Two electrons on a 4-sphere, between two solvable couplings

Two electrons on the surface of a 4-sphere in ℝ⁵ have H = −½(∇₁² + ∇₂²) + V, with V = 20/r along the chord r, for unit radius. For a radius of 20 bohr the energy is E/400 hartree. E is the lowest level of symmetry ³D°, whose states are functions of r times (x₁y₂ − x₂y₁)(z₁ + z₂) + (x₁z₂ − x₂z₁)(y₁ + y₂).

Bounds are rounded outwards (lower ones down, upper ones up), and λ's fraction of the way between the solvable couplings is rounded down. Relative errors come from the printed numbers.

Write the state as f(r) times the free state with orbital momenta 1 and 2. On f, H = 7 + K + V, and means ⟨…⟩ have the weight r⁵(4 − r²)³ on [0, 2]. Here Krᵏ = ¼k(k + 12) rᵏ − k(k + 4) rᵏ⁻². With V = λ/r and ε = E − 7, f = Σcₖrᵏ needs k(k + 4)cₖ = λcₖ₋₁ + [¼(k − 2)(k + 10) − ε]cₖ₋₂, with c₀ = 1.

To end at degree 3 the series needs ε = 45/4, and then c₁ = (1/5)λ, c₂ = −15/16 + (1/60)λ², c₃ = −(29/240)λ + (1/1260)λ³ and c₄ = 255/2048 − (23/3840)λ² + (1/40320)λ⁴. The largest zero of c₄, λ² = 483/4 + √(38241/4), λ ≈ 14.78264, gives the nodeless ground state f ≈ 1 + 2.957r + 2.705r² + 0.7776r³.

To end at degree 4 the series needs ε = 16, and then c₁ = (1/5)λ, c₂ = −4/3 + (1/60)λ², c₃ = −(233/1260)λ + (1/1260)λ³, c₄ = 3/8 − (211/20160)λ² + (1/40320)λ⁴ and c₅ = (6317/226800)λ − (41/129600)λ³ + (1/1814400)λ⁵. The largest zero of c₅, λ² = 287 + √31833, λ ≈ 21.57355, gives likewise f ≈ 1 + 4.315r + 6.424r² + 3.979r³ + 0.8762r⁴.

ε(λ) is concave, being a minimum of linear functions, and λ = 20 lies at least 0.76828 of the way from 14.78264 to 21.57355, so ε ≥ 45/4 + 0.76828 × 19/4 ≥ 14.899. The two exact states, used as trial states, give the tangents 45/4 + 5.21736 × 0.713024 ≤ 14.9702 and 16 − 1.57355 × 0.687439 ≤ 14.9183, whose slopes are their means of 1/r.

At λ = 20 itself, take ε = 14.81, the best from a scan, and stop at degree 4, working with exact coefficients and rounding only for display:
f ≈ 1 + 4r + 5.4325r² + 2.9719r³ + 0.53157r⁴
(K + V − 14.81)f ≈ 0.05144r³ + 0.6326r⁴.
Both are positive, so Barta gives ε ≥ 14.81.
With 16.51 and degree 3:
f ≈ 1 + 4r + 5.2908r² + 2.5132r³
(K + V − 16.51)f ≈ −0.05233r² − 13.22r³.
Their signs differ everywhere, so the mean energy is lower and ε ≤ 16.51.

⟨Krᵏ⟩ = 0 and ⟨r⟩ = 1280/1001 give ⟨r²⟩ = 12/7, ⟨r³⟩ = 1024/429, ⟨r⁴⟩ = 24/7, ⟨r⁵⟩ = 12288/2431, ⟨r⁶⟩ = 160/21, ⟨r⁷⟩ = 49152/4199 and ⟨r⁸⟩ = 128/7. So Barta's unrounded f has ⟨f²⟩ ≈ 699.71, mean 14.81 + 0.1043586 and variance 0.0006838. The series ends at degree 5 with one change of sign at λ ≈ 16.94, where the second level is therefore at least 85/4, and it rises with λ, so Temple subtracts 0.0006838/(85/4 − 14.9143586).

Against the estimate ε ≈ 14.91428034 from 14 powers:
method | ε | relative error
chord | ≥ 14.899 | 0.10%
series of degree 4 | ≥ 14.81 | 0.70%
Temple | ≥ 14.914250 | 0.00020%
better tangent | ≤ 14.9183 | 0.027%
series of degree 3 | ≤ 16.51 | 11%
mean of Barta's f | ≤ 14.914359 | 0.00053%
Hence 21.914250 ≤ E ≤ 21.914359.